Relaxation rate of a birth–death process with inflow

A count n = 0, 1, 2, … rises by one at rate b(n) = 6 (inflow) and falls by one at rate d(n) = 6 min(n, 1) + max(n − 1, 0) (service + impatience). Bound the generator's gap Δ, with no cut-off on n.

Bounds are rounded outwards (lower ones down, upper ones up), and the constant B in Hardy's inequality is rounded up. Percentages come from the printed bounds.

For any observable f, the differences f(n+1) − f(n) decay under a tridiagonal matrix whose row n is −d(n), a(n) = b(n) + d(n+1), −b(n+1). Constants drop out, so its lowest level is Δ. A positive trial vector with successive ratios v(n) gives Chen's Barta-type bound Δ ≥ inf κ(n), κ = a(n) − d(n)/v(n−1) − b(n+1)v(n).
With v = 1, κ = 1 for n ≥ 1, and runs 6, 1, 1, 1, 1, 1, …. Its least value is at n = 1, so Δ ≥ 1.

From π(n+1)/π(n) = b(n)/d(n+1), the equilibrium π runs 0.2247, 0.2247, 0.1926, 0.1444, 0.0963, 0.0578, 0.0315, 0.0158, 0.0073, 0.0031, …, with median 2. Hardy's inequality gives Δ ≥ 1/(4B), where B is the largest product of a tail's probability and the resistance Σ1/(πb) between it and the median. From the unrounded π, the largest on each side are 0.2247 × 1.484 for n ≤ 0 and 0.1174 × 3.750 for n ≥ 5. So Δ ≥ 1/(4 × 0.441) ≥ 0.566.

To force κ ≥ x, take p(n) = b(n+1)v(n) from the pivots p(n) = a(n) − x − b(n)d(n)/p(n−1):
n | b | d | a | p at x = 1.49, rounded down | at 1.5, up
0 | 6 | 0 | 12 | 10.51 | 10.5
1 | 6 | 6 | 13 | 8.084 | 8.072
2 | 6 | 7 | 14 | 7.314 | 7.297
3 | 6 | 8 | 15 | 6.947 | 6.922
4 | 6 | 9 | 16 | 6.736 | 6.699
5 | 6 | 10 | 17 | 6.602 | 6.544
6 | 6 | 11 | 18 | 6.513 | 6.415
7 | 6 | 12 | 19 | 6.455 | 6.277
8 | 6 | 13 | 20 | 6.426 | 6.074
9 | 6 | 14 | 21 | 6.438 | 5.671
10 | 6 | 15 | 22 | 6.53 | 4.63
11 | 6 | 16 | 23 | 6.808 | 0.7657
12 | 6 | 17 | 24 | 7.527 | −110.7
13 | 6 | 18 | 25 | – | –
As p(12) ≥ (5/4)b(13), continue with v = 5/4. Then κ(13 + j) − 1.49 ≥ 0.2j + 1.61 ≥ 0, so Δ ≥ 1.49. The pivot −110.7 shows that a finite block has a level at or below 1.5, so Δ ≤ 1.5.

The same two tests, with x optimized:
pivots kept | tail v | Δ ≥ | Δ ≤ | width over the best upper bound | seconds
3 | 7/6 | 1.14 | 4.16 | 202% | 0.01
5 | 7/6 | 1.422 | 2.37 | 64% | 0.02
8 | 11/10 | 1.4825 | 1.66 | 12% | 0.02
10 | 11/10 | 1.4882 | 1.534 | 3.1% | 0.02
13 | 21/20 | 1.49178 | 1.4953 | 0.24% | 0.02
15 | 21/20 | 1.49182 | 1.49229 | 0.032% | 0.02
18 | 21/20 | 1.49183 | 1.49185 | 0.0013% | 0.02

So 1.49183 ≤ Δ ≤ 1.49185, a width of 0.0013% of the upper bound. Hardy reaches 38% of that bound, and v = 1 reaches 67%. The test function n has ⟨b⟩/Var n ≈ 6.00/3.61, about 1.11 times that bound (uncertified).